Electrons at fillings 1/4, 3/8 and 5/7 of graphene's N = 2 Landau level, with Rytova–Keldysh screening

Spin-polarized electrons on the infinite plane are confined to graphene's N = 2 Landau level, with ν particles per flux quantum. Lengths are in magnetic lengths ℓ, and energies in e²/ℓ. The sheet is polarizable, with screening length 1. The pair potential is v(r) = ∫₀^∞ exp(−z) dz/√(r² + z²), with transform v̂(k) = 2π/(k(1 + k)). The level's form factor is F = 1 − (3/4)x + (1/16)x², with x = k². We bound ε, the least interaction energy per particle less the uniform mean field, in this projected model.

Bounds are rounded outwards: lower ones and their terms down, and upper ones (the trial states' energies) up. Gaps and percentages come from the printed numbers.

The guiding centres Rⱼ have a structure factor s = ⟨|Σⱼ exp(ik·Rⱼ)|²⟩/N ≥ 0, averaged over angles and without the mean density's peak. Write x = k² and [f] = ∫s f exp(−x/2) dx. A particle has on average aₘ = 2ν − 2(−1)ᵐ + [Lₘ] ≥ 0 partners of relative angular momentum m, with Laguerre's Lₘ(x). The statistics make aₘ = 0 for even m. Pairs of holes can't be negative in number either, so aₘ ≥ 8 − 4/ν for odd m. With U = (1 − (3/4)x + (1/16)x²)² v̂/(4π), ε = ε₀ + [U]/2, where ε₀ = −½∫U exp(−x/2) dx = −0.24161, rounded down. Since s ≥ 0, any W ≤ U has [W] ≤ [U]. A certificate is a W whose moment the constraints bound from below. Interval arithmetic proves each inequality for all x > 0.

Those are the pair constraints. For three-fermion operators O, ⟨O†O + OO†⟩ ≥ 0 gives matrix conditions on the same unknowns. T2 is for a pair with odd m and a hole with angular momentum j about it, up to some m + j. Its diagonal is aₘ/4 + [ψ] ≥ 1, where ψ = 2(i!/(i + l)!) xˡ Lᵢ⁽ˡ⁾(x)² exp(−x/2), i = min(m, j) and l = |m − j|. T1 is for three particles, up to some total angular momentum, and starts with 3a₁ + a₃ ≥ 16 − 16/(3ν).

ν = 1/4.
W = 0.0227L₀ + 0.0141L₂ + 0.0137L₃ + 0.0073L₄ + 0.0017L₅ = 0.0595 − 0.107x + 0.116x²/2 − 0.0599x³/6 + 0.0158x⁴/24 − 0.0017x⁵/120 ≤ U

x | 0.5 | 1 | 1.7 | 4 | 6.2 | 10 | 14.6
U | 0.1700 | 0.0244 | 0.0015 | 0.0833 | 0.0895 | 0.0024 | 0.3087
W | 0.0193 | 0.0012 | 0.0015 | 0.0746 | 0.0893 | −0.0272 | 0.3060

So [W] = 0.0574 − 0.119ν + 0.0137a₃ + 0.0017a₅, and ε ≥ −0.24161 + 0.01382 = −0.22779.

ν = 3/8.
W = 0.0205L₀ + 0.0129L₂ + 0.0119L₃ + 0.006L₄ + 0.0011L₅ = 0.0524 − 0.091x + 0.0956x²/2 − 0.0469x³/6 + 0.0115x⁴/24 − 0.0011x⁵/120 ≤ U

x | 0.5 | 1 | 1.6 | 4 | 7.2 | 10 | 16.5
U | 0.1700 | 0.0244 | 0.0003 | 0.0833 | 0.0681 | 0.0024 | 0.7737
W | 0.0179 | 0.0019 | 0.0002 | 0.0662 | 0.0679 | −0.0193 | 0.7562

So [W] = 0.0528 − 0.1048ν + 0.0119a₃ + 0.0011a₅, and ε ≥ −0.24161 + 0.00675 = −0.23486.

ν = 5/7.
W = 0.0223L₀ + 0.0139L₂ + 0.0133L₃ + 0.007L₄ + 0.0016L₅ = 0.0581 − 0.1037x + 0.1118x²/2 − 0.0573x³/6 + 0.015x⁴/24 − 0.0016x⁵/120 ≤ U

x | 0.5 | 1 | 1.7 | 4 | 6.4 | 10 | 15
U | 0.1700 | 0.0244 | 0.0015 | 0.0833 | 0.0861 | 0.0024 | 0.3851
W | 0.0191 | 0.0014 | 0.0015 | 0.0728 | 0.0860 | −0.0222 | 0.3645

So [W] = 0.00936 + 0.0133(a₃ − 12/5) + 0.0016(a₅ − 12/5), and ε ≥ −0.24161 + 0.00468 = −0.23693.

Upper bounds come from Hartree–Fock states. Uniform occupation gives νε₀, and each density wave adds its direct energy less its exchange.

State | ν = 1/4 | ν = 3/8 | ν = 5/7
uniform occupation | −0.0604 | −0.0906 | −0.1725
stripes | −0.1917 (period 5.7) | −0.2061 (period 5.6) | −0.2235 (period 5.6)
triangular Wigner crystal | −0.2070 | −0.2044 | −0.2273 (of holes)
triangular crystal of 2-particle bubbles | −0.2006 | −0.2144 | −0.2279 (of holes)
triangular crystal of 3-particle bubbles | −0.1682 | −0.2060 | −0.2183 (of holes)
triangular crystal of 4-particle bubbles | −0.1292 | −0.1890 | −0.2056 (of holes)

Optimized lower bounds follow, first from the pair constraints up to a given m, and last with one group of them left out.

Constraints | ν = 1/4 | ν = 3/8 | ν = 5/7 | Time
s ≥ 0 alone | −0.2417 | −0.2417 | −0.2417 | –
m ≤ 1 | −0.2417 | −0.2417 | −0.2417 | 0.03 s
m ≤ 3 | −0.2368 | −0.2396 | −0.2401 | 0.07 s
m ≤ 5 | −0.2278 | −0.2348 | −0.2369 | 0.06 s
m ≤ 7 | −0.2276 | −0.2346 | −0.2369 | 0.07 s
m ≤ 11 | −0.2274 | −0.2344 | −0.2369 | 0.09 s
m ≤ 15 | −0.2273 | −0.2343 | −0.2368 | 0.1 s
m ≤ 19 | −0.2273 | −0.2342 | −0.2368 | 0.1 s
pairs and T1 to 15 | −0.2273 | −0.2337 | −0.2368 | 0.2 s
pairs and T2 to 4 | −0.2273 | −0.2341 | −0.2368 | 0.1 s
pairs and T2 to 10 | −0.2259 | −0.2309 | −0.2362 | 0.5 s
pairs and T1 to 15 and T2 to 16 | −0.2234 | −0.2294 | −0.2351 | 1.3 s
m ≤ 19 without the statistics' zeros | −0.2273 | −0.2348 | −0.2369 | –
m ≤ 19 without aₘ ≥ 0 | −0.2412 | −0.2413 | −0.2368 | –
m ≤ 19 without hole pairs | – | – | −0.2415 | –

With gaps relative to the best trial state's gain over uniform occupation:
At ν = 1/4, −0.2234 ≤ ε ≤ −0.2070 (11%); T1 and T2 close 19% of the gap that pairs leave.
At ν = 3/8, −0.2294 ≤ ε ≤ −0.2144 (12%); T1 and T2 close 24% of the gap that pairs leave.
At ν = 5/7, −0.2351 ≤ ε ≤ −0.2279 (13%); T1 and T2 close 19% of the gap that pairs leave.

The first amplitudes at the relaxations' optima are uncertified, and 0 means under 0.0005.

m | 1 | 3 | 5 | 7
pseudopotential Vₘ | 0.342 | 0.286 | 0.225 | 0.190
ν = 1/4: aₘ with pair constraints | 0.11 | 0 | 0 | 5.49
with T1 and T2 | 0.31 | 0 | 0.83 | 1.26
in the best trial state | 0.06 | 0.54 | 1.42 | 1.78
ν = 3/8: aₘ with pair constraints | 1.13 | 0 | 0.57 | 5.37
with T1 and T2 | 1.14 | 0 | 2.16 | 1.43
in the best trial state | 1.09 | 0.66 | 1.47 | 1.92
ν = 5/7: aₘ with pair constraints | 2.57 | 2.40 | 2.40 | 4.61
with T1 and T2 | 2.63 | 2.40 | 2.84 | 2.95
in the best trial state | 2.80 | 2.46 | 2.64 | 2.87